A Delsarte–Yudin test of an eigenspace embedding of the Hoffman–Singleton graph as a ground state of 1/r on S²⁷

N = 50 classical particles lie on the unit sphere in ℝ²⁸, and r is the chord between two. The energy E sums 1/r over all 1225 pairs, and E₀ is its minimum. The candidate is the vertices of the Hoffman–Singleton graph, which is distance-regular with intersection array {7, 6; 1, 1}, projected on the eigenspace 2 of its adjacency matrix and normalized.

Bounds are rounded outwards (lower ones down, upper ones up) after allowing for numerical error, which can move even a round value. Unlike other decimals, differences from a bound (also as percentages) use its printed value.

A vertex has 7, 42 others at graph distances 1, 2. The eigenvalue equation for the inner products t_i at distance i reads 7t₁ = 2, 1 + 6t₂ = 2t₁, so they are 2/7, −1/14. Their squares sum to 25/14 over all vertices, which confirms the dimension 50/(25/14) = 28.

With t = x·y = 1 − r²/2, a pair has f(t) = 1/(2 − 2t)^(1/2). The zonal polynomials of S²⁷ are P₁ = t, P₂ = (28t² − 1)/27, P₃ = (10t³ − t)/9, … Decimals are calculated from unrounded values, and then rounded.
t | partners n | f | P₂ | P₃
−1/14 | 42 | 0.6831301 | −2/63 | 31/4116
2/7 | 7 | 0.83666 | 1/21 | −2/343
So E/N = ½ Σ n f = 17.27404. The candidate's structure factors S_k = 1 + Σ n P_k are S₁ = 0, S₂ = 0, S₃ = 125/98, so it's a 2-design. Any configuration's S_k are sums of squares, and for h = Σ c_k P_k,
2E/N = 50c₀ − h(1) + Σ n (f − h) + Σ_(k≥1) c_k S_k.
A bound needs h ≤ f and c₁, c₂, … ≥ 0.

Interpolating f at its own −1/14, −1/14, 2/7, 2/7 gives Newton coefficients 0.6831301, 0.318794, 0.3110517, 0.3503553, and h = 0.7162988 + 0.3857528 P₁ + 0.2516795 P₂ + 0.3153198 P₃. It proves E₀/N ≥ 17.0729, and misses the candidate by (c₃S₃)/2 ≈ 0.201.

In an ideal 2-design, the 49 partners would have Σt = −1, Σt² = 11/14. Radau quadrature puts them at −1 and the root of 224t + 1, that is at −1, −0.0045, with weights 0.78, 48.22. Let h touch f nearby. The divided differences of f at −1, 0, 0 are
order 0: 0.5, 0.7071068, 0.7071068
order 1: 0.2071068, 0.3535534
order 2: 0.1464466
Newton's products expand as
t + 1 = 1 + P₁
(t + 1)t = 1/28 + P₁ + (27/28) P₂
So h = 0.712337 + 0.3535534 P₁ + 0.1412164 P₂. The slack f − h = (t + 1)t² f⁽³⁾(ξ)/6 is nonnegative, like every derivative of f. Hence E₀/N ≥ (50c₀ − h(1))/2 ≈ (50 × 0.712337 − 1.207107)/2, and
17.2048 ≤ E₀/N ≤ 17.2741.

These bounds differ by 0.0693, which is 23% of the 0.302 saved over random positions. Of the slack, 16.1% comes from t = −1/14 and 83.9% from t = 2/7. The candidate is not a ground state: numerical descent reaches a verified E/N ≤ 17.2112, which is below the candidate's E/N by 0.0628, or 91% of the gap. So 17.2048 ≤ E₀/N ≤ 17.2112.

Lower degrees give 17.14 (degree 1, contacts at −0.02).